SiH₃ torsion in 3-silylpyridine: the A–E splitting

The SiH₃ group of 3-silylpyridine (SMILES [SiH3]c1cccnc1) turns about its Si–C bond. In cm⁻¹, on 2π-periodic functions,

H = −3.04 d²/dφ² + V, V = 29(1 − cos 3φ)/2 − (1 − cos 6φ)/2.

V was fitted to MP2/def2-TZVP energies along a relaxed scan, and F = 3.04 comes from the reduced moment of inertia; the rounded numbers define H.

H mixes the waves exp(imφ) only within a class of m modulo 3. Let E_A and E_E be the lowest levels for m ≡ 0 and m ≡ 1, and bound δ = E_E − E_A. All claims are about this model, not about experiment.

Bounds, including derived ones, are rounded outwards (lower ones down, upper ones up). Widths, ratios and the difference of two Ritz values come from the printed numbers.

With c = cos 3φ, V = 13.5 − 14.5c + c² ≥ 0. The positive function exp(bc) has local energy Hψ/ψ = V + 27.36(bc − b²(1 − c²)). At b = 0.36 that is 9.954144 − 4.6504c + 4.545856c², least at c = 0.511, so by Barta's inequality both levels are at least 8.76.

In plane waves the diagonal is 3.04m² + 14, and m is coupled to m ± 3 by −7.25 and to m ± 6 by 0.25. For E_E keep the 3 waves m = −2, 1, 4, whose diagonal entries are 26.16, 17.04, 62.64. The lowest eigenvector of this block is about (0.457, 0.881, 0.124), and gives E_E ≤ 12.255.

Since V ≥ 0 and E_E ≤ 12.3, on the omitted waves H − E_E is at least the diagonal matrix 3.04m² − 12.3, which is 63.7 at m = −5, 136.66 at m = 7, 182.26 at m = −8 and 291.7 at m = 10, and larger beyond. Eliminating them (a Schur complement) therefore takes at most Σₘ H_am H_mb/(3.04m² − 12.3) from the block, as a matrix in a and b. The corners lose 7.25²/63.7 + 0.25²/182.26 = 0.82550 at m = −2 and 7.25²/136.66 + 0.25²/291.7 = 0.38484 at m = 4; the off-diagonal entries beside them lose −0.0285 and −0.0133, and the diagonal loses 0.00144 at m = 1. With 12.094 subtracted from its diagonal, the lowered block has the positive pivots 13.24, 1.006, 0.033. So E_E ≥ 12.094.

Keeping more waves of least |m| in each class gives:

waves | E_A | E_E | δ | width/final δ | time
1 | [6.1, 14.0] | ≤ 17.1 | no bound | – | 2 ms
3 | [10.5702, 10.6090] | [12.094, 12.255] | [1.48, 1.69] | 0.14 | 7 ms
5 | [10.575171, 10.575181] | [12.12403, 12.12422] | [1.54884, 1.54905] | 0.00014 | 20 ms
7 | [10.575172, 10.575173] | [12.124049, 12.124050] | [1.548876, 1.548878] | 1.3×10⁻⁶ | 30 ms

With 1 wave the omitted floor, 12.16 at |m| = 2, is not above the rounded upper bound 17.1, so E_E has no Schur bound. Barta's bound misses E_A by 1.8, or 1.2 times δ, and the Schur bound overtakes it with 3 waves. The two levels' brackets separate with 3 waves. The difference of two Ritz values is no bound: with 1 wave it is 3.1. For 3-silylpyridine the splitting is 46.434 to 46.435 GHz, 0.509 of the free rotor's value 3.04 cm⁻¹.

Changing one thing at a time:

change | waves | E_A | δ | lower end/1.548876
SiD₃ (F = 1.62) | 7 | [8.6176, 8.6177] | [0.3414, 0.3415] | 0.220
SiT₃ (F = 1.15) | 7 | [7.4958, 7.4959] | [0.1168, 0.1169] | 0.0754
cos 6φ term dropped | 7 | [11.036, 11.037] | [1.53655, 1.53656] | 0.992
coefficient 29 lowered to 25 | 5 | [9.3947, 9.3948] | [1.774, 1.775] | 1.15
coefficient 29 raised to 33 | 7 | [11.674, 11.675] | [1.347, 1.348] | 0.870

Without the term in cos 6φ H is Mathieu's operator with q = 29/27.36 ≈ 1.05994. The deep-well formula 164.16·√(2/π)·q^(3/4)·exp(−4√q) gives 2.227, which is 1.45 times the certified 1.53655.

Gaps and ratios use the printed bounds unless stated. Intermediate decimals and uncertified values are each rounded from full precision. The final splitting is the row with 7 waves.